Raising a lower bound with many small moment matrices: 6 electrons in 7 orbitals of ethylene beside borane, 2.30 Å apart

Ethylene beside borane, stacked in parallel 2.30 Å apart (atoms 1 to 6 are the first one's). Bond lengths in Å: C1–C2 1.32; C1–H4, C2–H6 1.08. We keep 6 electrons in 7 delocalized RHF/cc-pVDZ orbitals, named by their main parts, and freeze the other 18. Filled in the mean field: 1 = σ(C1–H4) − σ(C2–H6), 2 = σ(C1–H4) + σ(C2–H6), 3 = π(C1–C2). Empty: 4 = p(B), 5 = π*(C1–C2), 6 = σ*(C1–H4) − σ*(C2–H6), 7 = σ*(C1–H4) + σ*(C2–H6).

Let a_p and b_p remove an up and a down electron from orbital p, and E_pq = a_p†a_q + b_p†b_q. Then H = Σ h_pq E_pq + ½ Σ (pq|rs) (E_pq E_rs − δ_qr E_ps) is defined by these rounded integrals, with h_pq = h_qp and (pq|rs) = (qp|rs) = (rs|pq). Any others are set to zero. That can drop small repulsion integrals, apart from their mean field, which we add to h. With that and the rounding, this H is only a model of the active space. Energies are in millihartree.
h11 = −2621, h22 = −2499, h33 = −2284, h44 = −1190, h55 = −2078, h66 = −1695, h77 = −1625, h12 = −2, h16 = −209, h24 = −32, h27 = −211, h34 = −222, h47 = 1
(11|11) = 466, (11|22) = 463, (11|33) = 374, (11|44) = 227, (11|55) = 407, (11|66) = 433, (11|77) = 442, (22|22) = 465, (22|33) = 356, (22|44) = 221, (22|55) = 390, (22|66) = 434, (22|77) = 439, (33|33) = 442, (33|44) = 276, (33|55) = 456, (33|66) = 355, (33|77) = 372, (44|44) = 473, (44|55) = 258, (44|66) = 219, (44|77) = 224, (55|55) = 503, (55|66) = 386, (55|77) = 410, (66|66) = 435, (66|77) = 437, (77|77) = 447
(12|12) = 242, (13|13) = 18, (14|14) = 3, (15|15) = 28, (16|16) = 80, (17|17) = 72, (23|23) = 15, (24|24) = 2, (25|25) = 21, (26|26) = 80, (27|27) = 83, (34|34) = 38, (35|35) = 127, (36|36) = 11, (37|37) = 11, (45|45) = 18, (46|46) = 2, (47|47) = 2, (56|56) = 18, (57|57) = 19, (67|67) = 206
(11|16) = 23, (11|24) = 11, (11|27) = 35, (11|34) = 48, (22|12) = 2, (22|16) = 7, (22|24) = 11, (22|27) = 21, (22|34) = 44, (22|47) = −2, (33|16) = 72, (33|24) = 3, (33|27) = 71, (33|34) = 49, (44|15) = 17, (44|16) = 24, (44|23) = 15, (44|27) = 23, (44|34) = −60, (44|37) = 4, (44|47) = 4, (44|56) = 10, (55|15) = −2, (55|16) = 85, (55|24) = 4, (55|27) = 90, (55|34) = 66, (55|37) = −2, (66|24) = 10, (66|27) = 8, (66|34) = 44, (66|47) = −3, (77|16) = 23, (77|24) = 10, (77|27) = 33, (77|34) = 50, (77|47) = −2
(12|14) = 12, (12|17) = 11, (12|26) = −40, (12|35) = 107, (12|45) = 38, (12|46) = −2, (12|67) = 208, (13|14) = 6, (13|25) = 18, (13|36) = 12, (13|46) = 4, (13|57) = 16, (14|25) = 6, (14|35) = 4, (14|36) = 4, (14|45) = 2, (14|46) = 2, (14|57) = 6, (14|67) = 10, (15|23) = 20, (15|24) = 6, (15|34) = −7, (15|37) = 15, (15|47) = 6, (15|56) = 20, (16|27) = 80, (16|34) = 18, (16|47) = 3, (17|26) = 70, (17|35) = 47, (17|45) = 19, (17|46) = 4, (17|67) = 3, (23|24) = 4, (23|34) = −6, (23|37) = 10, (23|47) = 4, (23|56) = 13, (24|37) = 4, (24|47) = 2, (24|56) = 5, (25|36) = 12, (25|46) = 5, (25|57) = 17, (26|35) = 24, (26|45) = 10, (26|46) = 4, (26|67) = −43, (27|34) = 19, (27|47) = 3, (34|37) = −2, (34|47) = −2, (34|56) = −4, (35|45) = 45, (35|67) = 104, (36|46) = 4, (36|57) = 14, (37|47) = 4, (37|56) = 13, (45|67) = 38, (46|57) = 5, (46|67) = −3, (47|56) = 6

E₀ is the lowest energy of this finite-basis H for 6 electrons with total spin 0. ⟨H⟩ is linear in the moments γ_pq = ⟨E_pq⟩ and Γ(pq|rs) = ⟨E_pq E_rs⟩ − δ_qr γ_ps, the spin-free one- and two-electron reduced density matrices (RDMs). As H is real, we can take the state to be real, with γ_pq = γ_qp and Γ(pq|rs) = Γ(rs|pq) = Γ(qp|sr). Minimizing ⟨H⟩ over all values of the moments that meet a chosen set of necessary conditions is a semidefinite program, and gives a lower bound (the variational 2-RDM method, or bootstrap).

Our operators are the excitations E_pq, the triplet excitations M_pq = √6 b_p†a_q, the singlet pairs S_pq = b_q a_p + b_p a_q, the triplet pairs T_pq = √6 a_q a_p, the hole pairs S† and T†, and c_p = √2 a_p and c†. The square roots only clear fractions. Averaging a state over all directions of its spin leaves γ and Γ unchanged, so we always do so, for trial states too. Then γ and Γ determine the averages of our operators' products, through ⟨a_p†a_q⟩ = γ_pq/2, ⟨a_p†b_r†b_s a_q⟩ = [2Γ(pq|rs) + Γ(ps|rq)]/6 and ⟨a_p†a_r†a_s a_q⟩ = [Γ(pq|rs) − Γ(ps|rq)]/6, and the same with a and b exchanged.

The N-representability conditions that we impose are:
- Sum rules, two for the number of electrons and one for the total spin: Σ γ_pp = 6, Σ_r Γ(pq|rr) = 5γ_pq and Σ_r Γ(pr|rq) = −γ_pq.
- The square O†O has ⟨O†O⟩ ≥ 0 for every real combination O of the operators in a chosen basis, so that their moment matrix ⟨A†B⟩ is positive semidefinite. It has a block for each type of operator, and the constant 1 counts as type E. Complete blocks give the P (S, T), Q (S†, T†) and G (E, M) conditions.

For a cubic operator O, the three-body terms cancel in the anticommutator {O†, O} = O†O + OO†, which we take as its square. So ⟨{O†, O}⟩ ≥ 0 is one more condition on the same moments (Erdahl). Cubic operators in the basis get blocks of their own, with entries ⟨{A†, B}⟩. The blocks Ec and Ma hold the products E_pq c_r (spin 1/2) and M_pq a_r (spin 3/2), and if complete they give the T2 condition. Sc and Ta hold S_pq c_r (spin 1/2) and T_pq a_r (spin 3/2), and give T1. Not all are independent, as S_pq c_r + S_qr c_p + S_rp c_q = 0.

This H is small enough to diagonalize, so we do that first. To make a trial state, we take the main kets of the exact lowest state, and optimize and round their amplitudes. This trial state, which we don't normalize, gives an upper bound. In its kets, pq creates the singlet pair a_p†b_q† + a_q†b_p†, and pp creates a_p†b_p†.
ψ = 1000|11 22 33⟩ − 169|11 22 55⟩ − 50|11 33 66⟩ − 44|22 33 66⟩ − 43|11 33 77⟩ + 40|12 33 67⟩ − 36|22 33 77⟩ − 28|11 22 44⟩ + 17|11 23 56⟩ + 17|13 22 57⟩ − 16|22 33 55⟩ − 11|11 33 55⟩ − 11|17 22 35⟩ + 9|11 55 66⟩ − 8|11 27 34⟩ − 8|12 55 67⟩ − 8|16 22 34⟩ + 8|22 55 66⟩ + 8|22 55 77⟩ + 7|11 55 77⟩ + 7|33 66 77⟩ + 6|15 22 34⟩ + 5|11 22 34⟩ − 5|16 27 33⟩ − 4|11 22 66⟩ − 4|11 22 77⟩ + 4|11 23 47⟩ + 4|12 33 45⟩ + 4|13 22 46⟩ + 3|11 27 55⟩ + 3|16 22 55⟩ − 2|11 27 33⟩ − 2|11 27 44⟩ − 2|13 57 66⟩ − 2|14 22 35⟩ − 2|16 22 44⟩ + 2|17 22 45⟩ − 2|23 56 77⟩ − |11 25 46⟩ − |11 26 35⟩ + |11 44 66⟩ + |11 44 77⟩ − |12 44 67⟩ + |16 34 77⟩ + |27 33 55⟩ + |27 34 66⟩ + |33 55 66⟩ − |55 66 77⟩
Its energy is U ≈ −9269.755, and its correlation energy, counted from its first ket, is 57. The orbitals hold 1.98, 1.98, 1.94, 0.00, 0.06, 0.02 and 0.02 electrons. By the gap we mean U minus the lower bound, and by a gain or loss a rise or fall of the lower bound. We also use E₀ to judge our progress and decide when to stop.

We start with every linear and quadratic operator in the basis. The bound is then −9274.98.

Small matrices are cheaper than large ones, so instead of enlarging that basis we now choose small sets of operators of one type, and require each set's own moment matrix to be positive semidefinite. Sets may overlap. A step can start a new set, extend one, or merge two, and its cost is the number of new entries below the diagonal. At each step we look for moves that would rule out the current minimizer, and shortlist them by cheap estimates that use ψ. We try each candidate by solving again, and keep the one that gains most for its cost. Those that we show or work through are picked afterwards: the best of each sort of move, and a random sample of the others. Choices are made before rounding, and ties or very near ties are broken arbitrarily. Gains, losses and computed bounds follow from the rounded gaps, so a very small gain or loss shows as zero. Moments, matrix entries, weights and other diagnostics are each rounded from unrounded values, so they can disagree in the last digits, or show as zero when small. Numbers are computed in floating point unless they are called proved. Proved bounds are rounded outwards, and the windows between them come from the printed numbers, as do percentages. By the minimizer we mean the optimal moments, taken near their analytic centre if they aren't unique.

Steps 1 to 11, showing only what we keep:
step | gap | choice | cost | gain
1 | 5.22 | start {S15c6, S25c7} | 1 | 0.21
2 | 5.01 | start {S22c1, S26c7} | 1 | 0.13
3 | 4.88 | start {S11c6, S12c7} | 1 | 0.14
4 | 4.74 | add S55c6 to {S11c6, S12c7} | 2 | 0.16
5 | 4.58 | add S36c7 to {S15c6, S25c7} | 2 | 0.09
6 | 4.49 | start {E31c6, E57c6} | 1 | 0.09
7 | 4.40 | start {S67c1, S77c2} | 1 | 0.06
8 | 4.34 | start {E36c2, E37c1} | 1 | 0.08
9 | 4.26 | add S16c5 to {S15c6, S25c7, S36c7} | 3 | 0.13
10 | 4.13 | add E32c7 to {E31c6, E57c6} | 2 | 0.06
11 | 4.07 | add E56c6 to {E36c2, E37c1} | 2 | 0.07

The dual solution is a certificate: it writes ⟨H⟩ as the bound plus nonnegative terms, such as weighted squares. A term's slack is its value in ψ, so the slacks add up to the gap and show where the bound, or ψ, falls short. In a tight certificate, an operator's square can therefore have a large weight only if the operator nearly annihilates ψ. A certificate's split into squares isn't unique, so squares that we quote in different places can come from different splits.

Step 12. The gap is 4.00. We try 20 candidates, and show 8.
Terms with most slack, taking at most one from each block: the square of E23 + 0.91 E74 − 0.6 E56 + 0.45 + … with weight 41 has 0.5; the square of E31c6 + 0.44 E32c7 + 0.34 E57c6 with weight 34 has 0.23.
The off-diagonal moments that lower the minimizer's energy most, relative to ψ, are Γ(17|35) = −0.104 (−0.075 in ψ; coefficient 94 in ⟨H⟩, counting every term with this moment), γ16 = 0.004 (−0.001 in ψ; coefficient −418 in ⟨H⟩) and Γ(67|76) = −0.001 (0.007 in ψ; coefficient 206 in ⟨H⟩).
candidate | a violated O | ⟨{O†, O}⟩ | in ψ | cost | gain
add E52c1 to {E31c6, E32c7, E57c6} | E31c6 + 0.7 E32c7 + 0.3 E57c6 − 0.03 E52c1 | −0.0019 | 0.0084 | 3 | 0.05
add E56c7 to {E31c6, E32c7, E57c6} | E32c7 + 0.8 E31c6 + 0.3 E56c7 + 0.3 E57c6 | −0.0043 | 0.0073 | 3 | 0.09
add E47c5 to {E36c2, E37c1, E56c6} | E37c1 + 0.9 E36c2 − 0.3 E47c5 − 0.2 E56c6 | −0.0010 | 0.0033 | 3 | 0.03
add S77c6 to {S11c6, S12c7, S55c6} | S12c7 + 0.6 S11c6 − 0.03 S77c6 + 0.02 S55c6 | −0.0027 | 0.0038 | 3 | 0.09
start {E31c2, E57c2} | E57c2 + 0.4 E31c2 | −0.0039 | 0.010 | 1 | 0.01
start {M12a3, M21a3, M51a6, M52a7} | M52a7 + 0.6 M51a6 − 0.5 M12a3 − 0.5 M21a3 | −0.0062 | 0.0034 | 6 | 0.07
start {M51a6, M52a7} | M52a7 + 0.6 M51a6 | −0.0024 | 0.0038 | 1 | 0.01
start {T12a7, T23a5} | T12a7 − 0.4 T23a5 | −0.0035 | 0.00085 | 1 | 0.02
We add S77c6 to {S11c6, S12c7, S55c6}.

Step 13. The gap is 3.91. We try 20 candidates, and show 5.
Slack in each block or other part of the certificate, leaving out any that rounds to zero: E 1.90, M 0.34, S 0.37, S† 0.15, T 0.35, Ec 0.33, Sc 0.47.
candidate | a violated O | ⟨{O†, O}⟩ | in ψ | cost | gain
add E52c1 to {E31c6, E32c7, E57c6} | E31c6 + 0.7 E32c7 + 0.3 E57c6 − 0.03 E52c1 | −0.0019 | 0.0084 | 3 | 0.06
add E56c7 to {E31c6, E32c7, E57c6} | E32c7 + 0.8 E31c6 + 0.3 E56c7 + 0.3 E57c6 | −0.0041 | 0.0073 | 3 | 0.10
start {S13c5, S33c7} | S13c5 + 0.2 S33c7 | −0.0019 | 0.0052 | 1 | 0.01
start {S26c7, S66c1} | S26c7 − 0.3 S66c1 | −0.0013 | 0.0023 | 1 | 0.03
start {T12a7, T23a5} | T12a7 − 0.4 T23a5 | −0.0024 | 0.00085 | 1 | 0.01
We add E56c7 to {E31c6, E32c7, E57c6}.

Step 14. The gap is 3.81. We try 20 candidates, and show 8.
The minimizer has Γ(22|77) = 0.012 (0.018 in ψ) and Γ(13|57) = −0.027 (−0.021 in ψ; coefficient 32 in ⟨H⟩). For A = S13c5, B = S22c7, C = S12c6 and D = S33c7,
⟨{A†, A}⟩ = 4 − 2γ11 − 2γ33 − 2γ55 + 2Γ(11|33) + Γ(11|55) + 2Γ(13|31) + Γ(33|55) = 0.0105
⟨{A†, B}⟩ = 0, ⟨{B†, B}⟩ = 8 − 8γ22 − 4γ77 + 4Γ(22|22) + 4Γ(22|77) = 0.030
⟨{A†, C}⟩ = Γ(23|65) = 0.0018, ⟨{B†, C}⟩ = 2Γ(12|67) = −0.0251, ⟨{C†, C}⟩ = 4 − 2γ11 − 2γ22 − 2γ66 + 2Γ(11|22) + Γ(11|66) + 2Γ(12|21) + Γ(22|66) = 0.024
⟨{A†, D}⟩ = 2Γ(13|57) = −0.054, ⟨{B†, D}⟩ = 4Γ(23|23) = 0.031, ⟨{C†, D}⟩ = 0, ⟨{D†, D}⟩ = 8 − 8γ33 − 4γ77 + 4Γ(33|33) + 4Γ(33|77) = 0.273
So O = A − 0.7B − 0.6C + 0.3D has ⟨{O†, O}⟩ = −0.010, against 0.0090 in ψ.
candidate | a violated O | ⟨{O†, O}⟩ | in ψ | cost | gain
add E13c6 to {E31c6, E32c7, E56c7, E57c6} | E31c6 + 0.6 E32c7 + 0.4 E57c6 + 0.14 E56c7 − 0.1 E13c6 | −0.0019 | 0.0052 | 4 | 0.08
add E37c2 to {E31c6, E32c7, E56c7, E57c6} | E31c6 + 0.9 E32c7 − 0.8 E37c2 + 0.4 E56c7 + 0.4 E57c6 | −0.0056 | 0.018 | 4 | 0.08
add S66c1 to {S22c1, S26c7} | S26c7 − 0.3 S66c1 | −0.0011 | 0.0023 | 2 | 0.02
start {M12a3, M21a3} | M21a3 + 0.8 M12a3 | −0.0030 | 0.0059 | 1 | 0.01
start {M61a5, M63a7, M73a6} | M63a7 + 0.7 M73a6 + 0.3 M61a5 | −0.0048 | 0.0078 | 3 | 0.01
start {S12c6, S13c5, S22c7, S33c7} | S13c5 − 0.7 S22c7 − 0.6 S12c6 + 0.3 S33c7 | −0.010 | 0.0090 | 6 | 0.07
start {S26c7, S66c1} | S26c7 − 0.3 S66c1 | −0.0011 | 0.0023 | 1 | 0.02
start {T12a7, T23a5} | T12a7 − 0.5 T23a5 | −0.0021 | 0.00078 | 1 | 0.01
We add E13c6 to {E31c6, E32c7, E56c7, E57c6}.

Step 15. The gap is 3.73. We try 20 candidates, and show 7.
candidate | a violated O | ⟨{O†, O}⟩ | in ψ | cost | gain
add E37c2 to {E13c6, E31c6, E32c7, E56c7, E57c6} | E31c6 + E32c7 − 0.9 E37c2 + 0.4 E56c7 + 0.4 E57c6 | −0.0053 | 0.023 | 5 | 0.09
add E46c6 to {E13c6, E31c6, E32c7, E56c7, E57c6} | E31c6 + 0.6 E32c7 + 0.4 E57c6 + 0.3 E46c6 + 0.2 E56c7 − 0.1 E13c6 | −0.0013 | 0.0037 | 5 | 0.06
add E52c1 to {E13c6, E31c6, E32c7, E56c7, E57c6} | E31c6 + E32c7 + 0.3 E57c6 + 0.2 E56c7 − 0.1 E13c6 − 0.03 E52c1 | −0.0023 | 0.0060 | 5 | 0.09
start {M23a6, M31a7, M32a6, M33a5} | M32a6 + 0.7 M31a7 − 0.3 M33a5 + 0.2 M23a6 | −0.0070 | 0.0067 | 6 | 0.06
start {S12c6, S22c7, S66c2, S77c2} | S66c2 − 0.9 S77c2 + 0.4 S12c6 + 0.4 S22c7 | −0.015 | 0.010 | 6 | 0.03
start {S26c7, S66c1} | S26c7 − 0.3 S66c1 | −0.00093 | 0.0023 | 1 | 0.01
start {S33c5, S44c5} | S33c5 + 0.03 S44c5 | −0.0019 | 0.0037 | 1 | 0.00
We add E37c2 to {E13c6, E31c6, E32c7, E56c7, E57c6}.

Step 16. The gap is 3.64. We try 19 candidates, and show 5.
candidate | a violated O | ⟨{O†, O}⟩ | in ψ | cost | gain
add E26c3 to {E36c2, E37c1, E56c6} | E36c2 + E37c1 − 0.2 E56c6 + 0.1 E26c3 | −0.00072 | 0.0036 | 3 | 0.04
add S55c2 to {S67c1, S77c2} | S77c2 + 0.9 S67c1 − 0.1 S55c2 | −0.0027 | 0.0053 | 2 | 0.03
add S34c6 to {S15c6, S16c5, S25c7, S36c7} | S15c6 + 0.7 S25c7 + 0.3 S16c5 + 0.15 S36c7 − 0.1 S34c6 | −0.0015 | 0.0023 | 4 | 0.05
start {M23a6, M31a7, M32a6, M33a5} | M32a6 + 0.8 M31a7 − 0.3 M33a5 + 0.2 M23a6 | −0.0065 | 0.0060 | 6 | 0.05
start {S26c7, S66c1} | S26c7 − 0.3 S66c1 | −0.0013 | 0.0023 | 1 | 0.02
We start {S26c7, S66c1}.

Step 17. The gap is 3.62. We try 20 candidates, and show 7.
The minimizer has Γ(22|77) = 0.011 (0.018 in ψ) and Γ(67|76) = −0.001 (0.007 in ψ; coefficient 206 in ⟨H⟩). For A = S67c1, B = S77c2 and C = S45c1,
⟨{A†, A}⟩ = 4 − 2γ11 − 2γ66 − 2γ77 + Γ(11|66) + Γ(11|77) + 2Γ(66|77) + 2Γ(67|76) = 0.0244
⟨{A†, B}⟩ = 2Γ(12|67) = −0.0236, ⟨{B†, B}⟩ = 8 − 4γ22 − 8γ77 + 4Γ(22|77) + 4Γ(77|77) = 0.0228
⟨{A†, C}⟩ = 2Γ(46|57) + 2Γ(47|56) = 0.0076, ⟨{B†, C}⟩ = 0, ⟨{C†, C}⟩ = 4 − 2γ11 − 2γ44 − 2γ55 + Γ(11|44) + Γ(11|55) + 2Γ(44|55) + 2Γ(45|54) = 0.026
So O = A + B − 0.3C has ⟨{O†, O}⟩ = −0.0022, against 0.0060 in ψ.
candidate | a violated O | ⟨{O†, O}⟩ | in ψ | cost | gain
merge {S11c6, S12c7, S55c6, S77c6} and {S26c7, S66c1} | S26c7 − 0.8 S12c7 − 0.5 S11c6 − 0.4 S66c1 + 0.02 S77c6 | −0.0050 | 0.0040 | 8 | 0.06
add E47c5 to {E36c2, E37c1, E56c6} | E36c2 + E37c1 − 0.3 E47c5 − 0.2 E56c6 | −0.0010 | 0.0032 | 3 | 0.04
add E36c1 to {E13c6, E31c6, E32c7, E37c2, E56c7, E57c6} | E37c2 − 0.9 E31c6 + 0.9 E36c1 − 0.5 E57c6 + 0.1 E13c6 | −0.0021 | 0.011 | 6 | 0.06
add S45c1 to {S67c1, S77c2} | S67c1 + S77c2 − 0.3 S45c1 | −0.0022 | 0.0060 | 2 | 0.04
add S55c2 to {S67c1, S77c2} | S77c2 + 0.9 S67c1 − 0.1 S55c2 | −0.0029 | 0.0053 | 2 | 0.03
add S66c2 to {S67c1, S77c2} | S66c2 − 0.9 S77c2 | −0.0083 | 0.0089 | 2 | 0.02
start {M12a3, M21a3} | M21a3 + 0.9 M12a3 | −0.0056 | 0.0051 | 1 | 0.02
We add S45c1 to {S67c1, S77c2}.

Step 18. The gap is 3.58. We try 21 candidates, and show 5.
candidate | a violated O | ⟨{O†, O}⟩ | in ψ | cost | gain
merge {S11c6, S12c7, S55c6, S77c6} and {S26c7, S66c1} | S26c7 − 0.8 S12c7 − 0.5 S11c6 − 0.4 S66c1 + 0.02 S77c6 | −0.0052 | 0.0040 | 8 | 0.05
add S55c2 to {S45c1, S67c1, S77c2} | S77c2 + 0.9 S67c1 − 0.1 S55c2 | −0.0017 | 0.0053 | 3 | 0.03
start {M12a3, M21a3} | M21a3 + 0.9 M12a3 | −0.0046 | 0.0051 | 1 | 0.00
start {M12a7, M21a7, M32a5} | M12a7 + 0.9 M21a7 − 0.2 M32a5 | −0.0044 | 0.0078 | 3 | 0.00
start {M23a6, M31a7, M32a6} | M32a6 + 0.9 M31a7 + 0.2 M23a6 | −0.0053 | 0.0060 | 3 | 0.03
We add S55c2 to {S45c1, S67c1, S77c2}.

Step 19. The gap is 3.55. We try 18 candidates, and show 7.
The minimizer has γ55 = 0.063 (0.060 in ψ). For A = T15a7 and B = T25a6,
⟨{A†, A}⟩ = 6 − 3γ11 − 3γ55 − 3γ77 + Γ(11|55) + Γ(11|77) − Γ(15|51) − Γ(17|71) + Γ(55|77) − Γ(57|75) = 0.0167
⟨{A†, B}⟩ = Γ(12|76) − Γ(16|72) = −0.0186, ⟨{B†, B}⟩ = 6 − 3γ22 − 3γ55 − 3γ66 + Γ(22|55) + Γ(22|66) − Γ(25|52) − Γ(26|62) + Γ(55|66) − Γ(56|65) = 0.0187
So O = A + 0.9B has ⟨{O†, O}⟩ = −0.0016, against 0.00069 in ψ.
candidate | a violated O | ⟨{O†, O}⟩ | in ψ | cost | gain
merge {S11c6, S12c7, S55c6, S77c6} and {S26c7, S66c1} | S26c7 − 0.8 S12c7 − 0.5 S11c6 − 0.4 S66c1 + 0.02 S77c6 | −0.0055 | 0.0040 | 8 | 0.06
add E47c5 to {E36c2, E37c1, E56c6} | E36c2 + E37c1 − 0.3 E47c5 − 0.2 E56c6 | −0.00089 | 0.0032 | 3 | 0.03
add E46c6 to {E13c6, E31c6, E32c7, E37c2, E56c7, E57c6} | E31c6 + 0.5 E32c7 + 0.4 E57c6 + 0.3 E46c6 + 0.11 E56c7 − 0.09 E13c6 | −0.00072 | 0.0042 | 6 | 0.07
add S45c7 to {S11c6, S12c7, S55c6, S77c6} | S12c7 + 0.6 S11c6 − 0.03 S77c6 + 0.02 S45c7 + 0.014 S55c6 | −0.0011 | 0.0034 | 4 | 0.05
start {M23a6, M31a7, M32a6} | M32a6 + 0.9 M31a7 + 0.2 M23a6 | −0.0053 | 0.0060 | 3 | 0.03
start {S12c6, S13c5, S22c7, S33c7} | S13c5 − 0.9 S22c7 − 0.8 S12c6 + 0.3 S33c7 | −0.012 | 0.010 | 6 | 0.04
start {T15a7, T25a6} | T15a7 + 0.9 T25a6 | −0.0016 | 0.00069 | 1 | 0.01
We add S45c7 to {S11c6, S12c7, S55c6, S77c6}.

Step 20. The gap is 3.50. We try 19 candidates, and show 8.
The minimizer has γ55 = 0.0633 (0.0599 in ψ). For A = T15a7, B = T25a6 and C = T24a7,
⟨{A†, A}⟩ = 6 − 3γ11 − 3γ55 − 3γ77 + Γ(11|55) + Γ(11|77) − Γ(15|51) − Γ(17|71) + Γ(55|77) − Γ(57|75) = 0.0172
⟨{A†, B}⟩ = Γ(12|76) − Γ(16|72) = −0.0193, ⟨{B†, B}⟩ = 6 − 3γ22 − 3γ55 − 3γ66 + Γ(22|55) + Γ(22|66) − Γ(25|52) − Γ(26|62) + Γ(55|66) − Γ(56|65) = 0.0192
⟨{A†, C}⟩ = Γ(12|54) − Γ(14|52) = −0.0028, ⟨{B†, C}⟩ = Γ(45|76) − Γ(46|75) = −0.002, ⟨{C†, C}⟩ = 6 − 3γ22 − 3γ44 − 3γ77 + Γ(22|44) + Γ(22|77) − Γ(24|42) − Γ(27|72) + Γ(44|77) − Γ(47|74) = 0.023
So O = A + 0.9B + 0.2C has ⟨{O†, O}⟩ = −0.0029, against 0.0016 in ψ.
candidate | a violated O | ⟨{O†, O}⟩ | in ψ | cost | gain
merge {S26c7, S66c1} and {S11c6, S12c7, S45c7, S55c6, S77c6} | S12c7 + 0.57 S11c6 − 0.5 S26c7 − 0.03 S77c6 + 0.014 S45c7 + 0.01 S55c6 | −0.0011 | 0.0049 | 10 | 0.06
add E26c3 to {E36c2, E37c1, E56c6} | E36c2 + E37c1 − 0.2 E56c6 + 0.1 E26c3 | −0.00086 | 0.0036 | 3 | 0.04
add E46c6 to {E13c6, E31c6, E32c7, E37c2, E56c7, E57c6} | E31c6 + 0.5 E32c7 + 0.4 E46c6 + 0.4 E57c6 − 0.1 E13c6 + 0.1 E56c7 | −0.00082 | 0.0045 | 6 | 0.07
add S34c6 to {S15c6, S16c5, S25c7, S36c7} | S15c6 + 0.7 S25c7 + 0.3 S16c5 − 0.12 S34c6 + 0.1 S36c7 | −0.0012 | 0.0023 | 4 | 0.04
add S37c6 to {S15c6, S16c5, S25c7, S36c7} | S15c6 + 0.7 S25c7 + 0.4 S16c5 + 0.2 S36c7 + 0.1 S37c6 | −0.0010 | 0.0028 | 4 | 0.03
start {M12a3, M21a3} | M21a3 + 0.9 M12a3 | −0.0044 | 0.0051 | 1 | 0.01
start {M23a6, M31a7, M32a6} | M32a6 + 0.9 M31a7 + 0.2 M23a6 | −0.0062 | 0.0060 | 3 | 0.04
start {T15a7, T24a7, T25a6} | T15a7 + 0.9 T25a6 + 0.2 T24a7 | −0.0029 | 0.0016 | 3 | 0.02
We start {M23a6, M31a7, M32a6}.

Step 21. The gap is 3.46. We try 19 candidates, and show 7.
The minimizer has γ55 = 0.064 (0.060 in ψ). For A = T15a7 and B = T25a6,
⟨{A†, A}⟩ = 6 − 3γ11 − 3γ55 − 3γ77 + Γ(11|55) + Γ(11|77) − Γ(15|51) − Γ(17|71) + Γ(55|77) − Γ(57|75) = 0.0164
⟨{A†, B}⟩ = Γ(12|76) − Γ(16|72) = −0.0190, ⟨{B†, B}⟩ = 6 − 3γ22 − 3γ55 − 3γ66 + Γ(22|55) + Γ(22|66) − Γ(25|52) − Γ(26|62) + Γ(55|66) − Γ(56|65) = 0.0201
So O = A + 0.9B has ⟨{O†, O}⟩ = −0.0015, against 0.00069 in ψ.
candidate | a violated O | ⟨{O†, O}⟩ | in ψ | cost | gain
merge {S26c7, S66c1} and {S11c6, S12c7, S45c7, S55c6, S77c6} | S12c7 + 0.6 S11c6 − 0.6 S26c7 − 0.03 S77c6 + 0.02 S45c7 + 0.02 S55c6 | −0.0017 | 0.0068 | 10 | 0.06
add E47c5 to {E36c2, E37c1, E56c6} | E36c2 + E37c1 − 0.3 E47c5 − 0.2 E56c6 | −0.0010 | 0.0032 | 3 | 0.03
add E36c1 to {E13c6, E31c6, E32c7, E37c2, E56c7, E57c6} | E36c1 + E37c2 − 0.9 E31c6 − 0.5 E57c6 + 0.1 E13c6 | −0.0042 | 0.011 | 6 | 0.13
add S34c6 to {S15c6, S16c5, S25c7, S36c7} | S15c6 + 0.7 S25c7 + 0.2 S16c5 − 0.1 S34c6 + 0.1 S36c7 | −0.0014 | 0.0017 | 4 | 0.03
start {S22c5, S33c5, S36c2, S37c1} | S36c2 + 0.7 S37c1 + 0.5 S33c5 − 0.2 S22c5 | −0.0067 | 0.0074 | 6 | 0.15
start {T15a6, T25a7, T36a7} | T15a6 + 0.8 T25a7 − 0.1 T36a7 | −0.0022 | 0.00086 | 3 | 0.02
start {T15a7, T25a6} | T15a7 + 0.9 T25a6 | −0.0015 | 0.00069 | 1 | 0.00
We start {S22c5, S33c5, S36c2, S37c1}.

Step 22. The gap is 3.31. We try 21 candidates, and show 8.
The minimizer has γ55 = 0.0634 (0.0599 in ψ). For A = T15a6, B = T25a7, C = T24a6 and D = T36a7,
⟨{A†, A}⟩ = 6 − 3γ11 − 3γ55 − 3γ66 + Γ(11|55) + Γ(11|66) − Γ(15|51) − Γ(16|61) + Γ(55|66) − Γ(56|65) = 0.0192
⟨{A†, B}⟩ = Γ(12|67) − Γ(17|62) = −0.0173, ⟨{B†, B}⟩ = 6 − 3γ22 − 3γ55 − 3γ77 + Γ(22|55) + Γ(22|77) − Γ(25|52) − Γ(27|72) + Γ(55|77) − Γ(57|75) = 0.0142
⟨{A†, C}⟩ = Γ(12|54) − Γ(14|52) = −0.0020, ⟨{B†, C}⟩ = Γ(45|67) − Γ(47|65) = −0.0003, ⟨{C†, C}⟩ = 6 − 3γ22 − 3γ44 − 3γ66 + Γ(22|44) + Γ(22|66) − Γ(24|42) − Γ(26|62) + Γ(44|66) − Γ(46|64) = 0.017
⟨{A†, D}⟩ = −Γ(13|57) + Γ(17|53) = 0.048, ⟨{B†, D}⟩ = Γ(23|56) − Γ(26|53) = −0.028, ⟨{C†, D}⟩ = −Γ(23|47) + Γ(27|43) = 0.010, ⟨{D†, D}⟩ = 6 − 3γ33 − 3γ66 − 3γ77 + Γ(33|66) + Γ(33|77) − Γ(36|63) − Γ(37|73) + Γ(66|77) − Γ(67|76) = 0.18
So O = A + 0.8B + 0.2C − 0.1D has ⟨{O†, O}⟩ = −0.0033, against 0.0015 in ψ.
candidate | a violated O | ⟨{O†, O}⟩ | in ψ | cost | gain
merge {S15c6, S16c5, S25c7, S36c7} and {S22c5, S33c5, S36c2, S37c1} | S36c2 + 0.9 S37c1 + 0.2 S33c5 − 0.1 S22c5 − 0.1 S36c7 | −0.0022 | 0.0026 | 16 | 0.10
add E12c5 to {E13c6, E31c6, E32c7, E37c2, E56c7, E57c6} | (no short one found with round coefficients and a sizeable violation) | – | – | 6 | 0.05
add E36c1 to {E13c6, E31c6, E32c7, E37c2, E56c7, E57c6} | E31c6 − 0.9 E36c1 − 0.9 E37c2 + 0.5 E57c6 − 0.2 E13c6 | −0.0026 | 0.012 | 6 | 0.11
add M13a7 to {M23a6, M31a7, M32a6} | M31a7 + 0.9 M32a6 + 0.1 M13a7 + 0.1 M23a6 | −0.0029 | 0.0019 | 3 | 0.10
add S47c5 to {S22c5, S33c5, S36c2, S37c1} | S36c2 + 0.9 S37c1 + 0.3 S33c5 − 0.12 S22c5 − 0.02 S47c5 | −0.00092 | 0.0029 | 4 | 0.04
start {S66c2, S77c2} | S66c2 − 0.9 S77c2 | −0.0074 | 0.0089 | 1 | 0.01
start {T12a5, T15a7, T25a6} | T15a7 + 0.8 T25a6 − 0.1 T12a5 | −0.0040 | 0.0030 | 3 | 0.02
start {T15a6, T24a6, T25a7, T36a7} | T15a6 + 0.8 T25a7 + 0.2 T24a6 − 0.1 T36a7 | −0.0033 | 0.0015 | 6 | 0.03
We add M13a7 to {M23a6, M31a7, M32a6}.

Step 23. The gap is 3.21. We try 22 candidates, and show 8.
candidate | a violated O | ⟨{O†, O}⟩ | in ψ | cost | gain
merge {S15c6, S16c5, S25c7, S36c7} and {S22c5, S33c5, S36c2, S37c1} | S36c2 + 0.9 S37c1 − 0.1 S22c5 + 0.1 S33c5 − 0.1 S36c7 | −0.0021 | 0.0024 | 16 | 0.11
add E36c1 to {E13c6, E31c6, E32c7, E37c2, E56c7, E57c6} | E31c6 − E36c1 − 0.9 E37c2 + 0.5 E57c6 − 0.1 E13c6 | −0.0035 | 0.011 | 6 | 0.10
add E46c6 to {E13c6, E31c6, E32c7, E37c2, E56c7, E57c6} | E31c6 + 0.6 E32c7 + 0.4 E46c6 + 0.4 E57c6 − 0.3 E37c2 + 0.2 E56c7 | −0.0015 | 0.0056 | 6 | 0.11
add M31a2 to {M13a7, M23a6, M31a7, M32a6} | M31a7 + M32a6 + 0.2 M31a2 + 0.1 M23a6 | −0.0042 | 0.0095 | 4 | 0.04
start {M65a7, M75a6} | M65a7 + M75a6 | −0.0027 | 0.0052 | 1 | 0.00
start {S15c3, S55c4} | S15c3 − 0.01 S55c4 | −0.0010 | 0.0028 | 1 | 0.00
start {S66c2, S77c2} | S66c2 − 0.9 S77c2 | −0.0065 | 0.0089 | 1 | 0.00
start {T15a6, T25a7, T36a7} | T15a6 + 0.9 T25a7 − 0.1 T36a7 | −0.0030 | 0.0013 | 3 | 0.01
We add E46c6 to {E13c6, E31c6, E32c7, E37c2, E56c7, E57c6}.

Step 24. The gap is 3.10. We try 21 candidates, and show 7.
The minimizer has γ55 = 0.063 (0.060 in ψ) and Γ(11|55) = 0.1139 (0.1152 in ψ). For A = S15c3 and B = S11c4,
⟨{A†, A}⟩ = 4 − 2γ11 − 2γ33 − 2γ55 + Γ(11|33) + 2Γ(11|55) + 2Γ(15|51) + Γ(33|55) = −0.0007
⟨{A†, B}⟩ = 2Γ(15|43) = −0.007, ⟨{B†, B}⟩ = 8 − 8γ11 − 4γ44 + 4Γ(11|11) + 4Γ(11|44) = 0.05
So O = A + 0.1B has ⟨{O†, O}⟩ = −0.0016, against 0.0030 in ψ.
candidate | a violated O | ⟨{O†, O}⟩ | in ψ | cost | gain
merge {S15c6, S16c5, S25c7, S36c7} and {S22c5, S33c5, S36c2, S37c1} | S36c2 + 0.9 S37c1 − 0.1 S22c5 + 0.1 S33c5 − 0.1 S36c7 | −0.0023 | 0.0024 | 16 | 0.11
add S47c5 to {S22c5, S33c5, S36c2, S37c1} | S36c2 + S37c1 − 0.1 S22c5 − 0.01 S47c5 | −0.00053 | 0.0011 | 4 | 0.05
start {S11c4, S15c3} | S15c3 + 0.1 S11c4 | −0.0016 | 0.0030 | 1 | 0.00
start {S11c5, S12c4, S17c3, S26c3} | S17c3 + 0.9 S26c3 − 0.3 S12c4 − 0.2 S11c5 | −0.0058 | 0.0050 | 6 | 0.04
start {S15c3, S47c3} | S15c3 + 0.1 S47c3 | −0.0018 | 0.0040 | 1 | 0.00
start {S66c2, S77c2} | S66c2 − 0.9 S77c2 | −0.0056 | 0.0089 | 1 | 0.00
start {T15a6, T25a7, T36a7} | T15a6 + 0.8 T25a7 − 0.1 T36a7 | −0.0020 | 0.00086 | 3 | 0.01
We add S47c5 to {S22c5, S33c5, S36c2, S37c1}.

Step 25. The gap is 3.05. We try 21 candidates, and show 8.
The minimizer has Γ(11|77) = 0.012 (0.018 in ψ) and Γ(16|72) = 0.0064 (0.0093 in ψ; coefficient 160 in ⟨H⟩). For A = S17c3, B = S26c3, C = S12c4 and D = S11c5,
⟨{A†, A}⟩ = 4 − 2γ11 − 2γ33 − 2γ77 + Γ(11|33) + 2Γ(11|77) + 2Γ(17|71) + Γ(33|77) = 0.0137
⟨{A†, B}⟩ = 2Γ(12|76) + 2Γ(16|72) = −0.0079, ⟨{B†, B}⟩ = 4 − 2γ22 − 2γ33 − 2γ66 + Γ(22|33) + 2Γ(22|66) + 2Γ(26|62) + Γ(33|66) = 0.0074
⟨{A†, C}⟩ = Γ(27|43) = 0.0063, ⟨{B†, C}⟩ = Γ(16|43) = 0.0056, ⟨{C†, C}⟩ = 4 − 2γ11 − 2γ22 − 2γ44 + 2Γ(11|22) + Γ(11|44) + 2Γ(12|21) + Γ(22|44) = 0.033
⟨{A†, D}⟩ = 2Γ(17|53) = 0.043, ⟨{B†, D}⟩ = 0, ⟨{C†, D}⟩ = 2Γ(12|54) = −0.002, ⟨{D†, D}⟩ = 8 − 8γ11 − 4γ55 + 4Γ(11|11) + 4Γ(11|55) = 0.25
So O = A + 0.9B − 0.3C − 0.2D has ⟨{O†, O}⟩ = −0.0058, against 0.0050 in ψ.
candidate | a violated O | ⟨{O†, O}⟩ | in ψ | cost | gain
merge {S15c6, S16c5, S25c7, S36c7} and {S22c5, S33c5, S36c2, S37c1, S47c5} | S36c2 + 0.9 S37c1 − 0.1 S22c5 + 0.1 S33c5 − 0.1 S36c7 − 0.01 S47c5 | −0.0022 | 0.0023 | 20 | 0.12
add M31a2 to {M13a7, M23a6, M31a7, M32a6} | M31a7 + M32a6 + 0.2 M31a2 + 0.1 M23a6 | −0.0048 | 0.0095 | 4 | 0.04
add S34c6 to {S15c6, S16c5, S25c7, S36c7} | S15c6 + 0.6 S25c7 + 0.2 S16c5 − 0.1 S34c6 + 0.1 S36c7 | −0.0014 | 0.0021 | 4 | 0.02
add S36c7 to {S22c5, S33c5, S36c2, S37c1, S47c5} | S36c2 + 0.9 S37c1 − 0.1 S22c5 − 0.1 S36c7 | −0.0015 | 0.0024 | 5 | 0.04
start {S11c4, S15c3} | S15c3 + 0.1 S11c4 | −0.0016 | 0.0030 | 1 | 0.00
start {S11c5, S12c4, S17c3, S26c3} | S17c3 + 0.9 S26c3 − 0.3 S12c4 − 0.2 S11c5 | −0.0058 | 0.0050 | 6 | 0.04
start {S15c3, S24c3} | S15c3 + 0.2 S24c3 | −0.0015 | 0.0026 | 1 | 0.00
start {S15c3, S55c4} | S15c3 − 0.01 S55c4 | −0.0022 | 0.0028 | 1 | 0.00
We add M31a2 to {M13a7, M23a6, M31a7, M32a6}.

Steps 26 to 33, showing only what we keep:
step | gap | choice | cost | gain
26 | 3.01 | add E36c1 to {E13c6, E31c6, E32c7, E37c2, E46c6, E56c7, E57c6} | 7 | 0.08
27 | 2.931 | add E23c7 to {E13c6, E31c6, E32c7, E36c1, E37c2, E46c6, E56c7, E57c6} | 8 | 0.090
28 | 2.841 | add E52c1 to {E13c6, E23c7, E31c6, E32c7, E36c1, E37c2, E46c6, E56c7, E57c6} | 9 | 0.091
29 | 2.750 | start {T14a6, T15a7, T24a7, T25a6} | 6 | 0.059
30 | 2.691 | add S22c6 to {S11c6, S12c7, S45c7, S55c6, S77c6} | 5 | 0.050
31 | 2.641 | add S11c2 to {S45c1, S55c2, S67c1, S77c2} | 4 | 0.053
32 | 2.588 | add S33c2 to {S11c2, S45c1, S55c2, S67c1, S77c2} | 5 | 0.047
33 | 2.541 | add S11c5 to {S22c5, S33c5, S36c2, S37c1, S47c5} | 5 | 0.044

We stop here to keep the program small. We end with 10 sets and 117 entries, for which the bound is −9272.252 and the gap is 2.497:
set | loss if removed
E36c2, E37c1, E56c6 | 0.000
E13c6, E23c7, E31c6, E32c7, E36c1, E37c2, E46c6, E52c1, E56c7, E57c6 | 1.12
M13a7, M23a6, M31a2, M31a7, M32a6 | 0.222
S22c1, S26c7 | 0.000
S15c6, S16c5, S25c7, S36c7 | 0.123
S26c7, S66c1 | 0.008
S11c6, S12c7, S22c6, S45c7, S55c6, S77c6 | 0.209
S11c2, S33c2, S45c1, S55c2, S67c1, S77c2 | 0.177
S11c5, S22c5, S33c5, S36c2, S37c1, S47c5 | 0.218
T14a6, T15a7, T24a7, T25a6 | 0.065
Merging all the sets of each type would take 394 entries and leave a gap of 2.371.

Completing every cubic block would leave a gap of 0.183.

The sum-of-squares certificate for the conditions that we chose, rounded to rational numbers and verified in exact arithmetic, proves E₀ ≥ −9272.252. These are some of its main squares:
weight | operator | slack
77 | S12c7 + 0.46 S11c6 + 0.37 S22c6 + … | 0.11
62 | E31c6 + 0.79 E32c7 − 0.55 E37c2 + 0.4 E57c6 + … | 0.27
42 | S37c1 + 0.92 S36c2 + 0.25 S33c5 − 0.09 S22c5 + … | 0.06
34 | S67c1 + 0.59 S77c2 − 0.18 S55c2 − 0.14 S45c1 + … | 0.12
33 | M31a7 + 0.98 M32a6 + 0.11 M13a7 + 0.07 M23a6 + … | 0.05
21 | T15a7 + 0.97 T25a6 + 0.44 T24a7 + 0.39 T14a6 | 0.02
Since M31a7 takes an electron from the nearly empty orbital 7, and its adjoint puts an electron into the nearly full orbital 1, both nearly annihilate ψ, and its square averages to only 0.027 there.
Since T15a7 takes an electron from the nearly empty orbital 7, and its adjoint puts an electron into the nearly full orbital 1, both nearly annihilate ψ, and its square averages to only 0.025 there.

With the trial state, we have proved −9272.252 ≤ E₀ ≤ −9269.754, a window of 2.498, or 4.4% of ψ's correlation energy. Our earlier diagonalization gave E₀ ≈ −9269.872, so the lower bound is off by 2.380 and the upper by 0.118.